Raising a lower bound with cutting planes, one fixed square at a time: 5 electrons in 4 orbitals of Cu(CO)F₂ with its C–O bond stretched to 1.75 Å

Cu(CO)F₂, trigonal planar at the metal, with its C–O bond stretched from 1.15 to 1.75 Å. It lies in the yz plane. We keep 5 electrons in 4 localized ROHF/def2-SVP orbitals of the doublet, and freeze the other 56. Filled in the mean field: 1 = py(O), 2 = px(O). Half filled: 3 = d(Cu). Empty: 4 = py(C).

Let a_p and b_p remove an up and a down electron from orbital p, and E_pq = a_p†a_q + b_p†b_q. Then H = Σ h_pq E_pq + ½ Σ (pq|rs) (E_pq E_rs − δ_qr E_ps) is defined by these rounded integrals, with h_pq = h_qp and (pq|rs) = (qp|rs) = (rs|pq). Any others are set to zero. That can drop small repulsion integrals, apart from their mean field, which we add to h. With that and the rounding, this H is only a model of the active space. Energies are in millihartree.
h11 = −2639, h22 = −2624, h33 = −1505, h44 = −1673, h14 = 307
(11|11) = 691, (11|22) = 621, (11|33) = 164, (11|44) = 347, (22|22) = 678, (22|33) = 166, (22|44) = 334, (33|33) = 1022, (33|44) = 293, (44|44) = 551
(12|12) = 32, (14|14) = 72, (24|24) = 6, (34|34) = 3
(11|14) = −132, (22|14) = −110, (33|14) = 36, (44|14) = 63
(12|24) = −9

E₀ is the lowest energy of this finite-basis H for 5 electrons with total spin 1/2. ⟨H⟩ is linear in the moments γ_pq = ⟨E_pq⟩ and Γ(pq|rs) = ⟨E_pq E_rs⟩ − δ_qr γ_ps, the spin-free one- and two-electron reduced density matrices (RDMs). As H is real, we can take the state to be real, with γ_pq = γ_qp and Γ(pq|rs) = Γ(rs|pq) = Γ(qp|sr). Minimizing ⟨H⟩ over all values of the moments that meet a chosen set of necessary conditions is a semidefinite program, and gives a lower bound (the variational 2-RDM method, or bootstrap).

Our operators are the excitations E_pq, the triplet excitations M_pq = √6 b_p†a_q, the singlet pairs S_pq = b_q a_p + b_p a_q, the triplet pairs T_pq = √6 a_q a_p, the hole pairs S† and T†, and c_p = √2 a_p and c†. The square roots only clear fractions. Averaging a state over all directions of its spin leaves γ and Γ unchanged, so we always do so, for trial states too. Then γ and Γ determine the averages of our operators' products. Normal ordering gives
⟨E_pq†E_rs⟩ = δ_pr γ_qs + Γ(qp|rs)
⟨M_pq†M_rs⟩ = 3δ_pr γ_qs − Γ(qp|rs) − 2Γ(qs|rp)
⟨S_pq†S_rs⟩ = Γ(pr|qs) + Γ(ps|qr)
⟨T_pq†T_rs⟩ = Γ(pr|qs) − Γ(ps|qr)
For holes, add 2δ_pq w_rs + 2δ_rs w_pq − δ_ps w_rq − δ_rq w_ps to each Γ(pq|rs), where w = δ − γ.

The N-representability conditions that we impose are:
- Sum rules, two for the number of electrons and one for the total spin: R = Σ γ_pp − 5, R_pq = Σ_r Γ(pq|rr) − 4γ_pq and V = Σ Γ(pq|qp) + 4 are zero.
- Box bounds: 0 ≤ γ_pp ≤ 2, 0 ≤ Γ(pp|qq) ≤ 4, and any other γ is within ±1 and Γ within ±2.
- ⟨A†A⟩ ≥ 0 for each single operator A above.
- The square O†O has ⟨O†O⟩ ≥ 0 for every real combination O of the operators in a chosen basis, so that their moment matrix ⟨A†B⟩ is positive semidefinite. It has a block for each type of operator, and the constant 1 counts as type E. Complete blocks give the P (S, T), Q (S†, T†) and G (E, M) conditions.

This H is small enough to diagonalize, so we do that first. To make a trial state, we take the main kets of the exact lowest state, and optimize and round their amplitudes. This trial state, which we don't normalize, gives an upper bound. In its kets, pq creates the singlet pair a_p†b_q† + a_q†b_p†, pp creates a_p†b_p†, and a lone p creates a_p†.
ψ = 200|11 22 3⟩ − 21|22 44 3⟩ + 15|14 22 3⟩ − |11 44 3⟩
Its energy is U ≈ −7589.551, and its correlation energy, counted from its first ket, is 7.6. The orbitals hold 1.97, 2.00, 1.00 and 0.03 electrons. By the gap we mean U minus the lower bound, and by a gain or loss a rise or fall of the lower bound. We also solve with complete blocks beforehand, and use that bound and E₀ to judge our progress and decide when to stop.

We start with the operators that act only within orbitals {1, 4}:
Block E: 1, E11, E14, E41, E44
Block M: M11, M14, M41, M44
Block S: S11, S14, S44
Block S†: S11†, S14†, S44†
Block T: T14
Block T†: T14†
Block c: c1, c4
Block c†: c1†, c4†
The bound is then −8326.

Instead of enlarging the basis, we now add cutting planes: single conditions ⟨O†O⟩ ≥ 0, in which O has up to 3 terms with fixed coefficients. The most violated cut on a few operators is the lowest eigenvector of their moment matrix at the minimizer. We also try 1 − θ times that matrix plus θ times the trial state's, which favours an O that nearly annihilates ψ. The eigenvectors are scaled and rounded to integers.

If the square averages to −v at the minimizer and to s in ψ, then moving the minimizer a fraction v/(v + s) of the way to ψ satisfies the cut. So its gain has the ceiling gap × v/(v + s). At each step we search all the operators, in the basis or not, for small sets that give a violated cut, and shortlist up to ten by cheap estimates that use ψ. We make their cuts for θ = 0, 0.5, 0.8 and 0.95, and discard any that the minimizer satisfies. We try the rest by solving again, and keep the best. Those that we show or work through are picked afterwards: the winner, and a random sample that favours cuts from the same set. Choices are made before rounding, and ties or very near ties are broken arbitrarily. Gains, losses and computed bounds follow from the rounded gaps, so a very small gain or loss shows as zero. Moments, matrix entries, weights and other diagnostics are each rounded from unrounded values, so they can disagree in the last digits, or show as zero when small. Numbers are computed in floating point unless they are called proved. Proved bounds are rounded outwards, and the windows between them come from the printed numbers, as do percentages. By the minimizer we mean the optimal moments, taken near their analytic centre if they aren't unique.

The dual solution is a certificate: it writes ⟨H⟩ as the bound plus nonnegative terms, such as weighted squares. A term's slack is its value in ψ, so the slacks add up to the gap and show where the bound, or ψ, falls short. In a tight certificate, an operator's square can therefore have a large weight only if the operator nearly annihilates ψ. A certificate's split into squares isn't unique, so squares that we quote in different places can come from different splits.

Step 1. The gap is 736. We try 11 cuts, and show 5.
Slack in each block or other part of the certificate, leaving out any that rounds to zero: box bounds 734, single operators 1, E 1.
Terms with most slack, taking at most one from each block: 178(2 + Γ(14|33)) has 379; 114(2 − Γ(14|22)) has 198.
The minimizer has Γ(14|33) = −2 (0.13 in ψ; coefficient 72 in ⟨H⟩, counting every term with this moment) and Γ(14|22) = 2 (0.26 in ψ; coefficient −220 in ⟨H⟩). For A = E14, B = E33 and C = E22,
⟨A†A⟩ = γ44 + Γ(14|41) = 0.01
⟨A†B⟩ = Γ(14|33) = −2, ⟨B†B⟩ = γ33 + Γ(33|33) = 1
⟨A†C⟩ = Γ(14|22) = 2, ⟨B†C⟩ = Γ(22|33) = 2, ⟨C†C⟩ = γ22 + Γ(22|22) = 4
In ψ, these entries are 0.044; 0.13, 1; 0.26, 2.00, 4.00.
θ | O | ⟨O†O⟩ | in ψ | ceiling | gain
0 | 2A + 2B − C | −24 | 0.2 | 730 | 545
0.95 | 5A + 5B − 3C | −159 | 0.8 | 732 | 561
0.5 | 2 E14 + E33 | −7.0 | 1.7 | 592 | 141
0.5 | 3 E14 + 2 E33 + E41 | −27 | 7.2 | 581 | 286
0.5 | M14 + M22 | −12 | 0.1 | 730 | 54
We keep the square of 5 E14 + 5 E33 − 3 E22. To see why E33 and E22 go together, note that E33|11 22 3⟩ = 0.5 E22|11 22 3⟩. So this ket of ψ is annihilated by E33 − 0.5 E22. Its square averages to less than 0.001 in ψ, against 1.0 for E33 alone.

Step 2. The gap is 175.4. We try 14 cuts, and show 3.
Slack by part: box bounds 156, E 10, cuts 3, M 2, S† 4.
The minimizer has Γ(12|24) = 2 (−0.13 in ψ; coefficient −18 in ⟨H⟩) and Γ(12|12) = −2 (0.00 in ψ; coefficient 32 in ⟨H⟩). For A = E12, B = E21 and C = E24,
⟨A†A⟩ = γ22 + Γ(12|21) = 0.81
⟨A†B⟩ = Γ(12|12) = −2, ⟨B†B⟩ = γ11 + Γ(12|21) = 0
⟨A†C⟩ = Γ(12|42) = 2, ⟨B†C⟩ = γ14 + Γ(12|24) = 2.23, ⟨C†C⟩ = γ44 + Γ(24|42) = 0
In ψ, these entries are 0.03; 0.00, 0.00; 0.00, 0, 0.00.
θ | O | ⟨O†O⟩ | in ψ | ceiling | gain
0 | A + B − C | −12 | <0.1 | 175 | 97.8
0.95 | 6 E21 − 6 E24 − E42 | −207 | 1.8 | 174 | 47.1
0.5 | M12 − M21 | −10 | 0.1 | 174 | 49.2
We keep the square of E12 + E21 − E24. Since E24 puts an electron into the nearly full px(O), it nearly annihilates ψ, and its square averages to about 0 there.

Step 3. The gap is 77.6. We try 13 cuts, and show 6.
Terms with most slack: 14(2 + Γ(12|12)) has 28; 6.0(2 + Γ(24|24)) has 12; the square of S44 + 0.55 S14 + 0.32 S11 with weight 33 has 8.
The minimizer has Γ(12|12) = −2 (0.00 in ψ; coefficient 32 in ⟨H⟩) and Γ(24|24) = −2 (−0.01 in ψ; coefficient 6 in ⟨H⟩). For A = S22†, B = S11† and C = S44†,
⟨A†A⟩ = 4 − 4γ22 + 2Γ(22|22) = 0
⟨A†B⟩ = 2Γ(12|12) = −4, ⟨B†B⟩ = 4 − 4γ11 + 2Γ(11|11) = 0.48
⟨A†C⟩ = 2Γ(24|24) = −4, ⟨B†C⟩ = 2Γ(14|14) = −0.10, ⟨C†C⟩ = 4 − 4γ44 + 2Γ(44|44) = 0.07
In ψ, these entries are 0.00; 0.002, 0.043; −0.02, −0.41, 3.91.
θ | O | ⟨O†O⟩ | in ψ | ceiling | gain
0 | 2A + B + C | −32 | 3.1 | 71 | 23.7
0.5 | 2B + 2A + C | −46 | 2.4 | 74 | 36.4
0.8 | 3B + 3A + C | −92 | 1.8 | 76 | 35.7
0.95 | 5B + 5A + C | −229 | 0.8 | 77 | 31.9
0.5 | 2 S44 + S11 + S22 | −18 | 6.4 | 57 | 13.5
0.95 | S33 + S44 | −7.4 | 0.04 | 77 | 5.5
We keep the square of 2 S11† + 2 S22† + S44†. Since S22† puts an electron into the nearly full px(O), it nearly annihilates ψ, and its square averages to only 0.0001 there.

Step 4. The gap is 41.2. We try 16 cuts, and show 4.
Terms with most slack: the square of S44 + 0.57 S14 + 0.37 S11 with weight 41 has 15; the square of M14 − 0.94 M44 − 0.39 M11 + 0.18 M41 with weight 23 has 8; 3.0(2 + Γ(34|34)) has 6.
The minimizer has Γ(14|33) = −1.16 (0.13 in ψ; coefficient 72 in ⟨H⟩). For A = E33, B = E14 and C = E22,
⟨A†A⟩ = γ33 + Γ(33|33) = 1
⟨A†B⟩ = Γ(14|33) = −1.16, ⟨B†B⟩ = γ44 + Γ(14|41) = 1.96
⟨A†C⟩ = Γ(22|33) = 1.98, ⟨B†C⟩ = Γ(14|22) = −0.26, ⟨C†C⟩ = γ22 + Γ(22|22) = 3.96
In ψ, these entries are 1; 0.13, 0.04; 2.00, 0.26, 4.00.
θ | O | ⟨O†O⟩ | in ψ | ceiling | gain
0 | 2A + B − C | −2.1 | 0.04 | 40 | 26.9
0.95 | 6A − 3C + 2B | −17 | 0.2 | 41 | 27.9
0.8 | 2 M34 − M43 | −14 | 3.1 | 34 | 3.4
0 | S33 + S44 | −7.5 | 0.04 | 41 | 5.6
We keep the square of 6 E33 − 3 E22 + 2 E14.

Step 5. The gap is 13.34. We try 13 cuts, and show 5.
The minimizer has Γ(12|12) = −1.10 (0.00 in ψ; coefficient 32 in ⟨H⟩). For A = S11† and B = S22†,
⟨A†A⟩ = 4 − 4γ11 + 2Γ(11|11) = 0.08
⟨A†B⟩ = 2Γ(12|12) = −2.21, ⟨B†B⟩ = 4 − 4γ22 + 2Γ(22|22) = 0
In ψ, these entries are 0.043; 0.002, 0.00.
θ | O | ⟨O†O⟩ | in ψ | ceiling | gain
0 | A + B | −4.3 | 0.05 | 13.2 | 2.16
0 | E34 + E43 | −3.2 | 1.0 | 10.2 | 4.74
0.95 | 7 M34 − M43 | −57 | 5.3 | 12.2 | 2.45
0 | S33 + S44 | −7.8 | 0.04 | 13.3 | 5.84
0.8 | 4 S33† + S44† | −29 | 3.9 | 11.8 | 5.38
We keep the square of S33 + S44.

Step 6. The gap is 7.50. We try 12 cuts, and show 6.
Terms with most slack: the square of S11† + S22† + 0.5 S44† with weight 3.5 has 2.1; 1.0(2 − Γ(24|24)) has 2.0; the square of E11 + 0.94 E44 + 0.54 E14 − 2.19 + … with weight 62 has 1.1.
The minimizer has Γ(24|24) = 2 (−0.01 in ψ; coefficient 6 in ⟨H⟩). For A = S22† and B = S44†,
⟨A†A⟩ = 4 − 4γ22 + 2Γ(22|22) = 0
⟨A†B⟩ = 2Γ(24|24) = 4, ⟨B†B⟩ = 4 − 4γ44 + 2Γ(44|44) = 3.16
In ψ, these entries are 0.00; −0.02, 3.91.
θ | O | ⟨O†O⟩ | in ψ | ceiling | gain
0 | 2A − B | −13 | 4.0 | 5.7 | 1.60
0.8 | 4A − B | −29 | 4.1 | 6.6 | 1.80
0.95 | 15A − B | −117 | 4.5 | 7.2 | 1.95
0.95 | M12 − M21 | −5.8 | 0.10 | 7.4 | 1.89
0.5 | S11† + S22† | −4.3 | 0.05 | 7.4 | 2.16
0.95 | 10 S22† + 9 S11† + S44† | −315 | <0.1 | 7.5 | 2.24
We keep the square of 10 S22† + 9 S11† + S44†. Note that S11†|22 44 3⟩ = S44†|11 22 3⟩. These kets have amplitudes −21 and 200 in ψ, so they cancel in S11† + 0.1 S44†. Its square averages to 0.00010 in ψ, against 0.043 for S11† alone.

Step 7. The gap is 5.26. We try 15 cuts, and show 6.
Terms with most slack: the square of S11† + S22† + 0.5 S44† with weight 2.9 has 1.7; the square of E11 + 0.94 E44 + 0.54 E14 − 2.19 + … with weight 62 has 1.3.
The minimizer has Γ(34|34) = −0.06 (0.00 in ψ; coefficient 3 in ⟨H⟩). For A = S33† and B = S44†,
⟨A†A⟩ = 4 − 4γ33 + 2Γ(33|33) = 0
⟨A†B⟩ = 2Γ(34|34) = −0.1203, ⟨B†B⟩ = 4 − 4γ44 + 2Γ(44|44) = 3.10
In ψ, these entries are 0; 0, 3.91.
θ | O | ⟨O†O⟩ | in ψ | ceiling | gain
0 | 21A + B | −2.0 | 3.9 | 1.78 | 0.06
0.5 | 40A + B | −6.5 | 3.9 | 3.3 | 0.11
0.95 | 2 E33 − E11 | −0.042 | 0.054 | 2.30 | 0.04
0 | 6 M24 − M42 | −3.9 | 5.6 | 2.16 | 0.29
0.8 | 3 S33 + S44 | −0.48 | 0.043 | 4.8 | 0.12
0.5 | 11 S22† + S44† | −7.5 | 3.5 | 3.6 | 0.70
We keep the square of 11 S22† + S44†.

Step 8. The gap is 4.56. We try 14 cuts, and show 5.
The minimizer has Γ(22|44) = 0.56 (0.07 in ψ). For A = M24 and B = M21,
⟨A†A⟩ = 3γ44 − 2Γ(22|44) − Γ(24|42) = 0
⟨A†B⟩ = 3γ14 − Γ(12|24) − 2Γ(14|22) = −0.51, ⟨B†B⟩ = 3γ11 − 2Γ(11|22) − Γ(12|21) = 0.45
In ψ, these entries are 0.00; 0, 0.00.
θ | O | ⟨O†O⟩ | in ψ | ceiling | gain
0 | 2A + B | −1.6 | <0.01 | 4.6 | 0.00
0.8 | 2 E33 − E11 | −0.060 | 0.054 | 2.40 | 0.06
0.8 | 11 E33 − 6 E22 + 5 E14 | −2.6 | 0.78 | 3.5 | 2.17
0.8 | 3 S33 + S44 | −0.57 | 0.043 | 4.2 | 0.13
0.5 | 35 S22† + S44† | −6.4 | 2.7 | 3.2 | 0.06
We keep the square of 11 E33 − 6 E22 + 5 E14.

Step 9. The gap is 2.393. We try 21 cuts, and show 6.
Slack by part: single operators 0.05, E 0.12, cuts 2.02, S 0.01, S† 0.19.
The minimizer has Γ(24|24) = −0.09 (−0.01 in ψ; coefficient 6 in ⟨H⟩). For A = S22† and B = S44†,
⟨A†A⟩ = 4 − 4γ22 + 2Γ(22|22) = 0
⟨A†B⟩ = 2Γ(24|24) = −0.1753, ⟨B†B⟩ = 4 − 4γ44 + 2Γ(44|44) = 3.86
In ψ, these entries are 0.0001; −0.020, 3.91.
θ | O | ⟨O†O⟩ | in ψ | ceiling | gain
0 | 18A + B | −2.5 | 3.2 | 1.05 | 0.151
0.5 | 31A + B | −7.0 | 2.8 | 1.71 | 0.163
0.8 | 40A + B | −10 | 2.5 | 1.91 | 0.126
0.8 | 2 M22 + M14 | −0.73 | 0.065 | 2.20 | 0.000
0 | 18 M24 − M42 | −3.6 | 4.9 | 1.01 | 0.055
0 | 2 S33 + S44 | −0.068 | 0.043 | 1.47 | 0.025
We keep the square of 31 S22† + S44†.

Step 10. The gap is 2.230. We try 16 cuts, and show 6.
Terms with most slack: the square of E33 − 0.55 E22 + 0.45 E14 with weight 208 has 1.3; the square of E12 + E21 − E24 with weight 9.0 has 0.30.
The minimizer has Γ(22|44) = 0.12 (0.07 in ψ) and Γ(24|24) = −0.12 (−0.01 in ψ; coefficient 6 in ⟨H⟩). For A = M24 and B = M42,
⟨A†A⟩ = 3γ44 − 2Γ(22|44) − Γ(24|42) = 0.004
⟨A†B⟩ = −3Γ(24|24) = 0.353, ⟨B†B⟩ = 3γ22 − 2Γ(22|44) − Γ(24|42) = 5.80
In ψ, these entries are 0.00015; 0.029, 5.90.
θ | O | ⟨O†O⟩ | in ψ | ceiling | gain
0 | 14A − B | −3.3 | 5.1 | 0.88 | 0.043
0.5 | 24A − B | −8.8 | 4.6 | 1.46 | 0.058
0.8 | 40A − B | −16 | 3.8 | 1.80 | 0.032
0.8 | 2 M22 + M14 | −0.78 | 0.065 | 2.06 | 0.000
0.5 | 3 S33 + S44 | −0.15 | 0.043 | 1.73 | 0.037
0.5 | 27 S22† + S44† | −0.72 | 2.9 | 0.44 | 0.025
We keep the square of 24 M24 − M42.

Step 11. The gap is 2.172. We try 13 cuts, and show 6.
The minimizer has Γ(34|34) = −0.020 (0.000 in ψ; coefficient 3 in ⟨H⟩). For A = S33 and B = S44,
⟨A†A⟩ = 2Γ(33|33) = 0
⟨A†B⟩ = 2Γ(34|34) = −0.03936, ⟨B†B⟩ = 2Γ(44|44) = 0.0787
In ψ, these entries are 0; 0, 0.043.
θ | O | ⟨O†O⟩ | in ψ | ceiling | gain
0 | 2A + B | −0.079 | 0.043 | 1.41 | 0.029
0.5 | 3A + B | −0.16 | 0.043 | 1.71 | 0.039
0.8 | 5A + B | −0.31 | 0.043 | 1.91 | 0.046
0.95 | 17A + B | −1.3 | 0.04 | 2.11 | 0.054
0.5 | 24 E24 + E42 | −3.4 | 1.5 | 1.51 | 0.010
0.5 | 27 S22† + S44† | −0.71 | 2.9 | 0.43 | 0.008
We keep the square of 17 S33 + S44.

Steps 12 to 14, showing only what we keep:
step | gap | θ | O | ⟨O†O⟩ | in ψ | ceiling | gain
12 | 2.118 | 0 | 15 E33 − 8 E22 + 6 E14 | −0.080 | 1.0 | 0.157 | 0.023
13 | 2.095 | 0 | 15 S22† + S44† | −0.71 | 3.3 | 0.37 | 0.031
14 | 2.064 | 0 | 19 S22† + S44† | −0.39 | 3.2 | 0.224 | 0.018

With 14 cuts, the bound is −7591.597 and the gap is 2.046. We stop here, because our limited search finds no candidate that gains much, though a wider one might. These are the cuts' weights in the final certificate, and what each is now worth:
step | gain when added | weight now | loss if removed now
1 | 561 | 0 | 0.000
2 | 97.8 | 9.0 | 74.9
3 | 36.4 | 0 | 0.000
4 | 27.9 | 0 | 0.000
5 | 5.84 | 0 | 0.000
6 | 2.24 | 0.039 | 3.63
7 | 0.70 | 0 | 0.000
8 | 2.17 | 0.63 | 0.071
9 | 0.163 | 0.001 | 0.000
10 | 0.058 | 0.0052 | 0.045
11 | 0.054 | 0.044 | 0.057
12 | 0.023 | 0.67 | 0.070
13 | 0.031 | 0 | 0.000
14 | 0.018 | 0.047 | 0.018
Putting the cuts' terms into the basis instead (9 more operators), so that the solver can choose the coefficients, leaves a gap of 0.061.

For comparison, we can always take the most violated cut that we find, with θ = 0. To offset the factors √6, we divide the violations in blocks M, T and T† by 3 before comparing them. That gives these cuts and gaps: S11† − S14† + S22† → 664; S11† + S14† + S22† → 636; 2 S33 + 2 S44 + S22 → 631; 2 S22† − 2 S33† + S44† → 626; S12† − S24† → 554; S22† + S33† → 549; 2 E14 + 2 E33 − E22 → 31.8; 2 S11† + 2 S22† + S44† → 28.58; S22† − S33† − S44† → 25.56; S33 + S44 → 24.97. After as many cuts, the search above had 2.172.

Completing every block, which gives all of P, Q and G, would leave a gap of 0.027. Adding the T1 and T2 conditions as well, ⟨O†O + OO†⟩ ≥ 0 for every cubic O, would leave 0.003.

For a proof in whole numbers, we take the conditions that we chose, and leave out operators or split blocks wherever that loses little. We then search for whole numbers near their sum-of-squares certificate for 1000⟨H⟩, by lattice reduction and simulated annealing, having found nothing good enough for 10⟨H⟩, 20⟨H⟩, 40⟨H⟩, 100⟨H⟩ or 400⟨H⟩. Each Gram matrix Z below is given by its lower triangle. It is positive semidefinite, since in Gaussian elimination every pivot is positive, and so Σ Z_AB ⟨A†B⟩ ≥ 0.

1: 285285
E44: −140241 68948
E11: −132168 64970 61232
E14: −98853 48607 45793 34288
E41: −14349 7055 6647 4978 723
Pivots: 285285, 8.0, 0.42, 7.3, 0.03

S44: 47213
S14: 38755 31817
S11: 2340 1921 116
Pivots: 47213, 4.8, 0.02

S11†: 147028
S14†: −64666 28681
S44†: 12820 −5611 1121
Pivots: 147028, 240, 0.01

Single squares, with |O|² = O†O: 9000|E12 + E21 − E24|² + 594|11 E33 − 6 E22 + 5 E14|² + 692|15 E33 − 8 E22 + 6 E14|² + 5|24 M24 − M42|² + 3000|S34|² + 44|17 S33 + S44|² + 29969|S33†|² + 210594|S12†|² + 39|10 S22† + 9 S11† + S44†|² + 49|19 S22† + S44†|² + 63271|T14†|² + 196594|T12†|²
Sum rules: −891346 R − 16338 R11 − 117900 R14 + 230150 R22 + 180338 R33 + 109620 R44
Subtract the averages of all these from 1000⟨H⟩. For example, these coefficients of 1000⟨H⟩ split as follows:
γ14: 614000 = −120708 (E) − 18000 (single squares) + 281108 (S†) + 471600 (sum rules)
Γ(11|14): −264000 = 104880 (E) + 7684 (S) − 258664 (S†) − 117900 (sum rules)
Γ(12|21): 32000 = 32000 (single squares)
Γ(12|24): −18000 = −18000 (single squares)
Γ(14|14): 72000 = 9956 (E) + 1404 (single squares) + 9360 (S) + 51280 (S†)
Γ(14|22): −220000 = −102072 (single squares) − 117900 (sum rules) − 28 (remainder)
Γ(14|33): 72000 = 189900 (single squares) − 117900 (sum rules)
The remainder is −7591571 − 7γ11 − 9γ22 + 9Γ(11|44) − 40Γ(12|12) − 28Γ(14|22) − 4Γ(24|24) − 115Γ(24|42) + 17718Γ(33|33) + 42Γ(33|44) + 8Γ(34|34), which by the box bounds is at least −7591993.
So E₀ ≥ −7591993/1000. The computed bound was −7591.597, so this shorter proof gives up 0.396.

With the trial state, we have proved −7591.993 ≤ E₀ ≤ −7589.551, a window of 2.442, or 32% of ψ's correlation energy. Our earlier diagonalization gave E₀ ≈ −7589.554, so the lower bound is off by 2.439 and the upper by 0.003.